Three proposed lower bounds for 4 electrons (3 up, 1 down) in a 2D trap

In the 2D continuum and in oscillator units, 4 electrons (3 up, 1 down) have H = Σ (pᵢ² + rᵢ²)/2 + Σ 3/(2rᵢⱼ), with six pairs. E is the lowest energy.
Test these claims.
(a) The oscillator shells give at least 6, and by convexity the classical potential energy is at least 13.5/6^(1/3), so E ≥ 6 + 13.5/6^(1/3).
(b) The ground state without repulsion, at 6, has a mean rᵢⱼ² of 10/3. By Jensen's inequality E ≥ 6 + 9/√(10/3).
(c) Keep 0.5 of the trap with the kinetic energy, which scales the energy without repulsion, 6, and 0.5 with the repulsion, for a classical minimum: E ≥ 6·√0.5 + 0.5^(1/3)·13.5/6^(1/3).

Final and intermediate bounds are rounded outwards (lower ones down, upper ones up) unless marked otherwise, with their coefficients rounded in the safe direction. Gaps come from the printed bounds.

1. A determinant. Fill the unit oscillator's orbitals, labelled by right and left circular quanta: (0,0) (1,0) (0,1) for spin up; (0,0) for spin down. The pair distribution follows from the form factors ⟨a|e^(ik·r)|b⟩, quoted without e^(−x/2), where x = k²/2. Each mode contributes the Laguerre polynomial Lₙ(y) on the diagonal, and the squared modulus (m!/n!)y^(n−m)[Lₘ^(n−m)(y)]² between m < n quanta, with y = x/2. The squared form factors between different orbitals are x/2 for (0,0)(1,0), (0,0)(0,1); x²/4 for (1,0)(0,1).
The diagonal form factors sum to 4 − x, whose square is 16 − 8x + x².
Exchange removes the sum of all squared moduli, 3 + x² (spin up) and 1 (spin down).
Halving the rest, Σ⟨e^(ik·rᵢⱼ)⟩ = (6 − 4x)e^(−x). By Fourier transformation, xʲe^(−x) adds to ⟨rˢ⟩ the Gaussian's value times (−s/2)(1 − s/2)…(j − 1 − s/2).
In Σ⟨1/rᵢⱼ⟩ the powers of x count as 1, 1/2 times √(π/2), which gives (6 − 2)·√(π/2) ≤ 5.0133.
No particle can lose a quantum, so the centre of mass is in its ground state, and the relative motion has the oscillator energy 2 + 3 = 5, half of it kinetic.

2. The upper bound. Stretching only the relative coordinates by t gives ⟨H⟩ ≤ 1 + 5/(2t²) + 5t²/2 + 7.5200/t. At t = 1.31, E ≤ 12.488.

3. A bound that holds. 1/r is convex in r², so 1/r ≥ 3/(2d) − r²/(2d³) for any d > 0, which leaves a solvable oscillator. The sum of rᵢⱼ² is the particle number times the sum of squared distances from the centre of mass, so only the relative modes soften, to a frequency Ω. Here Ω² = 1 − 6/d³ and the constant is 13.5/d. Filling shells, the relative modes give at least 5Ω. At and near the optimized d:
d = 2: Ω = √(1 − 6/2³) = 0.5 and E ≥ 1 + 5·0.5 + 13.5/2 = 10.25
d = 2.2: Ω = √(1 − 6/2.2³) ≥ 0.6606 and E ≥ 1 + 5·0.6606 + 13.5/2.2 ≥ 10.439
d = 2.8: Ω = √(1 − 6/2.8³) ≥ 0.8524 and E ≥ 1 + 5·0.8524 + 13.5/2.8 ≥ 10.083

4. The claims.
(a) comes to 13.429 (rounded down), and is false: the trial state lies at least 0.941 below it. Both numbers use the whole trap.
(b) comes to about 10.930, which the bounds here don't decide. The argument fails. Jensen's inequality needs the mean rᵢⱼ² of the interacting state, which is free to expand.
(c) comes to 10.139 (rounded down), and is sound. The trap is at least Σ rᵢⱼ²/8, and each of the 6 terms 0.5r²/8 + 3/(2r) is bounded by its own minimum.

Result: 10.439 ≤ E ≤ 12.488. Relative to the trial energy's rise above the free level, 12.488 − 6 = 6.488, the gaps are 31.6% (tangent) and 36.2% (claim (c)).